The Neumann gap of a polyomino of 24 squares

· · A · B · · ·
· · C · D E F G
· · H I J K · ·
L M N O · · · ·
P Q R S · · · ·
T U V W · · · ·
· X · · · · · ·

With ∂ψ/∂n = 0 on the boundary of these 24 unit squares, the continuum −∇² has λ₁ = 0. Bound λ₂. Does the Payne–Weinberger bound for convex regions survive?

Bounds are rounded outwards (lower ones down, upper ones up). Widths and ratios come from the printed bounds.

Let m be the mean of ψ on a square. Over adjacent pairs, Σ(m − m′)² ≤ ∫|∇ψ|², and the variance within the squares is at most ∫|∇ψ|²/π². Adding the variances between and within them gives 1/λ₂ ≤ 1/a + 1/π², where a is the gap of the squares' graph Laplacian.

Dropping EK, IO, PQ, QR, RS, TU, UV and VW leaves a tree. Join every pair of squares by its path. By Cauchy–Schwarz, 24/a is at most the largest total length of the paths through one link.

link | smaller side | sizes | each side's summed distances to it | total length
HN | ABCDEFGHIJK | 11, 13 | 31, 28 | 11×13 + 13×31 + 11×28 = 854
HI | BDEFGIJK | 8, 16 | 20, 44 | 8×16 + 16×20 + 8×44 = 800
IJ | BDEFGJK | 7, 17 | 13, 60 | 7×17 + 17×13 + 7×60 = 760
MN | LMPQTUX | 7, 17 | 12, 51 | 7×17 + 17×12 + 7×51 = 680
DJ | BDEFG | 5, 19 | 7, 78 | 5×19 + 19×7 + 5×78 = 618
DE | EFG | 3, 21 | 3, 98 | 3×21 + 21×3 + 3×98 = 420
LM | LPT | 3, 21 | 3, 74 | 3×21 + 21×3 + 3×74 = 348
MQ | QUX | 3, 21 | 3, 74 | 3×21 + 21×3 + 3×74 = 348
NO | OSW | 3, 21 | 3, 64 | 3×21 + 21×3 + 3×64 = 318
EF | FG | 2, 22 | 1, 119 | 2×22 + 22×1 + 2×119 = 304
LP | PT | 2, 22 | 1, 95 | 2×22 + 22×1 + 2×95 = 256
QU | UX | 2, 22 | 1, 95 | 2×22 + 22×1 + 2×95 = 256
OS | SW | 2, 22 | 1, 85 | 2×22 + 22×1 + 2×85 = 236
CH | AC | 2, 22 | 1, 69 | 2×22 + 22×1 + 2×69 = 204
NR | RV | 2, 22 | 1, 67 | 2×22 + 22×1 + 2×67 = 200
FG | G | 1, 23 | 0, 141 | 23 + 141 = 164
PT | T | 1, 23 | 0, 117 | 23 + 117 = 140
UX | X | 1, 23 | 0, 117 | 23 + 117 = 140
SW | W | 1, 23 | 0, 107 | 23 + 107 = 130
BD | B | 1, 23 | 0, 103 | 23 + 103 = 126
AC | A | 1, 23 | 0, 91 | 23 + 91 = 114
JK | K | 1, 23 | 0, 89 | 23 + 89 = 112
RV | V | 1, 23 | 0, 89 | 23 + 89 = 112

So a ≥ 12/427 and λ₂ ≥ 0.0280. The full Laplacian has the diagonal (1, 1, 2, 3, 3, 2, 1, 3, 3, 3, 2, 2, 3, 4, 3, 3, 4, 4, 3, 2, 4, 3, 2, 1). With 0.0781 taken off it, the pivots are 0.922, 0.922, 0.837, 1.84, 2.38, 1.50, 0.256, 1.73, 2.34, 1.70, −0.177, 1.92, 2.40, 3.00, 2.89, 2.27, 2.76, 3.04, 2.16, 1.34, 2.32, 1.82, 0.589, 0.00043. Only K's is negative, so a > 0.0781 and λ₂ ≥ 0.0774. From above, try a bilinear ψ with these corner values:

  ·   ·  −2  −2  17  17   ·   ·   ·
  ·   ·  −1  −2  16  16  20  23  24
  ·   ·  −2  −1   9  15  18  23  24
−11 −10  −6  −2   4  14  16   ·   ·
−11 −10  −8  −6  −5   ·   ·   ·   ·
−12 −11 −10  −9  −8   ·   ·   ·   ·
−12 −12 −11 −10  −9   ·   ·   ·   ·
  · −12 −12   ·   ·   ·   ·   ·   ·

Summed from A to X, ∫|∇ψ|² = (4 + 6 + 4 + 186 + 88 + 106 + 6 + 84 + 454 + 454 + 52 + 6 + 64 + 112 + 352 + 12 + 28 + 52 + 60 + 4 + 12 + 12 + 12 + 4)/6 = 1087/3, ∫ψ² = (112 + 9804 + 82 + 7140 + 10756 + 15928 + 19884 + 312 + 448 + 4192 + 8956 + 3972 + 2632 + 1144 + 352 + 4362 + 3436 + 2476 + 1794 + 4972 + 4362 + 3606 + 2922 + 4972)/36 = 29654/9 and ∫ψ = −5/4. Without its mean, ψ gives λ₂ ≤ 0.110. On triangles of diameter h, Crouzeix–Raviart elements with Liu's correction, and conforming linear ones, give these lower and upper bounds:

h | edges | lower | upper | width/upper | time
1 | 161 | 0.087 | 0.111 | 22% | 10 ms
1/2 | 610 | 0.0933 | 0.1028 | 9.2% | 20 ms
1/4 | 2372 | 0.0959 | 0.0998 | 3.9% | 50 ms
1/8 | 9352 | 0.0970 | 0.0986 | 1.6% | 0.4 s (also bounding λ₃ to λ₆)

The farthest corners are 8 apart across and 5 in height. For a convex region, Payne and Weinberger would give λ₂ ≥ π²/89 ≥ 0.1108. Here that is false: it is 1.12 times the upper bound 0.0986, and the bilinear trial state already refutes it.